Whole electrons as constraints: H₂NO⁻ as the N–O bond stretches, (6e, 6o)

The model geometry is Cs, with these bond lengths in Å: N–O 1.37; each N–H 1.07. Angles: H1–N–H2 96°, H1–N–O 110°. From there N–O is set to r = 1.37, 2.7, 3.4 and 4.4 Å, the pieces moving rigidly. At each point H is the Coulomb Hamiltonian of 6 electrons in the 6 active orbitals of a ¹A′ CASSCF/cc-pVDZ solution, with 6 inner orbitals (5 a′, 1 a″) kept full. This finite model is defined by its integrals in double precision, and its lower bounds say nothing about the continuum.

The active orbitals are rotated to diagonalize their Löwdin population on one side of the bond, A (N, H1 and H2), assigned to A if that exceeds ½, and made natural within each side. At 4.4 Å, A has orbitals 1, 2, 3, 4 and 5 of these (Cs labels):
1 (a′): σ(N–H); N 2p 55%, H 1s 37%
2 (a″): σ(N–H); N 2p 58%, H 1s 41%
3 (a′): N 2p
4 (a″): σ*(N–H); H 1s 57%, N 2p 39%
5 (a′): σ*(N–H); H 1s 54%, N 2p 24%
6 (a′): O 2p

E(r) is H's lowest singlet eigenvalue, in millihartree (mEh) from −130.409 hartree, and the stretching energy is E(4.4 Å) − E(1.37 Å). Do the density-matrix lower bounds share out fractions of an electron, and what does it buy to forbid that?

Energy bounds are rounded outwards (lower ones down, upper ones up). The gaps and percentages that follow come from the printed numbers.

⟨H⟩ is linear in the one- and two-electron density matrices (the moments), so its minimum under conditions that every state obeys is a lower bound, here certified in interval arithmetic. The minimizing moments are called the optimum. With annihilators a, occupations n = a†a and their total N, ⟨B†B⟩ ≥ 0 for any linear combination B of monomials aa (D), a†a† (Q) or a†a (G). For aaa (T1) or a†aa (T2), the three-electron terms cancel in ⟨B†B + BB†⟩ ≥ 0. The moments are spin-invariant, and obey the sum rules ⟨X(N − 6)⟩ = ⟨XS_z⟩ = 0 for X = 1 or a†a.

A count K, meaning a sum of occupations with integer coefficients, has integer eigenvalues, so ⟨(K − j)(K − j − 1)⟩ ≥ 0 for every whole j. This cut is linear in the moments. It says that if ⟨K⟩ has the fractional part f, then K's variance is at least f(1 − f), where G only asks for 0.

Full CI gives a numerically exact trial state Ψ, and a stretching energy of 87.225 mEh. Each lower bound below is followed by its gap to the trial energy, as a share of that. N_A counts the active electrons on A, and is listed by its mean and variance (rounded and uncertified).
r | E ≤ | N_A in Ψ | E ≥ by DQG | its N_A | E ≥ by DQG+T1+T2 | its N_A
1.37 Å | −0.067 | 4.944, 0.388 | −4.96 (5.6%) | 4.944, 0.383 | −0.277 (0.24%) | 4.944, 0.388
2.7 Å | 81.625 | 5.053, 0.059 | 75.38 (7.2%) | 5.051, 0.057 | 81.435 (0.22%) | 5.053, 0.059
3.4 Å | 87.807 | 5.003, 0.004 | 81.57 (7.2%) | 5.003, 0.004 | 87.699 (0.12%) | 5.003, 0.004
4.4 Å | 87.158 | 5.000, 0.000 | 81.00 (7.1%) | 5.000, 0.000 | 87.067 (0.10%) | 5.000, 0.000
At 4.4 Å neither optimum clearly breaks the cut for N_A, but other counts can still be too sharp.

At 4.4 Å, Ψ has the leading weights |221001⟩ 0.970, |111111⟩ 0.011, |201201⟩ 0.0071, |021021⟩ 0.0058 (digits are occupations), and the mean occupations 1.97, 1.97, 1.00, 0.03, 0.03, 1.00. The DQG optimum has 1.97, 1.97, 1.00, 0.03, 0.03, 1.00. A search over coefficients 0 and ±1 now adds, at first one at a time, cuts that are violated by over 0.001 (n with no arrow counts both spins). Each line describes the optimum under the cuts above it, only the first few are shown, and a sum marked ≈ was taken before rounding. From DQG, each line's cut is the best of up to six tried.

From DQG, where E ≥ 81.00:
K = n₁ + n₅ + n₆ − n₂↓ − n₃ − n₄ has the mean 0.9832 and the variance 0.0117, below 0.9832×0.0168 = 0.0165 (in Ψ, 0.9877 and 0.0376). Imposing ⟨K(K − 1)⟩ ≥ 0 gives E ≥ 81.03, with 0.5% of the gap closed.
K = n₁↑ + n₂↑ + n₃↓ + n₄↓ + n₅↓ − n₁↓ − n₂↓ − n₄↑ − n₅↑ has the mean 0.5000 and the variance 0.2474, below 0.5000×0.5000 = 0.2500 (in Ψ, 0.5000 and 0.2692). Imposing ⟨K(K − 1)⟩ ≥ 0 gains next to nothing.

At 2.7 Å, the orbitals are 1 [σ(N–H), a′], 2 [σ(N–H), a″], 3 [N 2p, a′], 4 [σ*(N–H), a′], 5 [σ*(N–H), a″] and 6 [O 2p, a′], with the first 5 on A. Ψ has the leading weights |221001⟩ 0.909, |222000⟩ 0.055, |111111⟩ 0.011, |201021⟩ 0.0067, and the mean occupations 1.97, 1.97, 1.05, 0.03, 0.03, 0.95. The DQG optimum has 1.97, 1.97, 1.05, 0.03, 0.03, 0.95.

From DQG, where E ≥ 75.38:
K = n₁ + n₂↑ + n₄ has the mean 2.9828 and the variance 0.0151, below 0.9828×0.0172 = 0.0169 (in Ψ, 2.9861 and 0.0190). Imposing ⟨(K − 2)(K − 3)⟩ ≥ 0 gives E ≥ 75.40, with 0.3% of the gap closed.

The lower bounds after up to 15 such cuts each (at most 12 a round), with the share of each gap that the cut for N_A alone closes, and that all of them close (– if the search found none violated by over 0.001 at the start, or there was no gap):
r | DQG and cuts | N_A alone | all cuts | DQG+T1+T2 and cuts | N_A alone | all cuts
1.37 Å | −4.85 (5.5%) | – | 2.2% | −0.277 (0.24%) | – | –
2.7 Å | 75.40 (7.1%) | – | 0.3% | 81.435 (0.22%) | – | –
3.4 Å | 81.60 (7.1%) | – | 0.5% | 87.699 (0.12%) | – | –
4.4 Å | 81.04 (7.0%) | – | 0.6% | 87.067 (0.10%) | – | –

At 4.4 Å, DQG with cuts (1.7 s, the whole search included) is still looser than DQG+T1+T2 without (0.6 s). In this orbital space the stretching energy is at least 81.00 − (−0.067) = 81.067 mEh by DQG, and at least 87.067 − (−0.067) = 87.134 by DQG+T1+T2.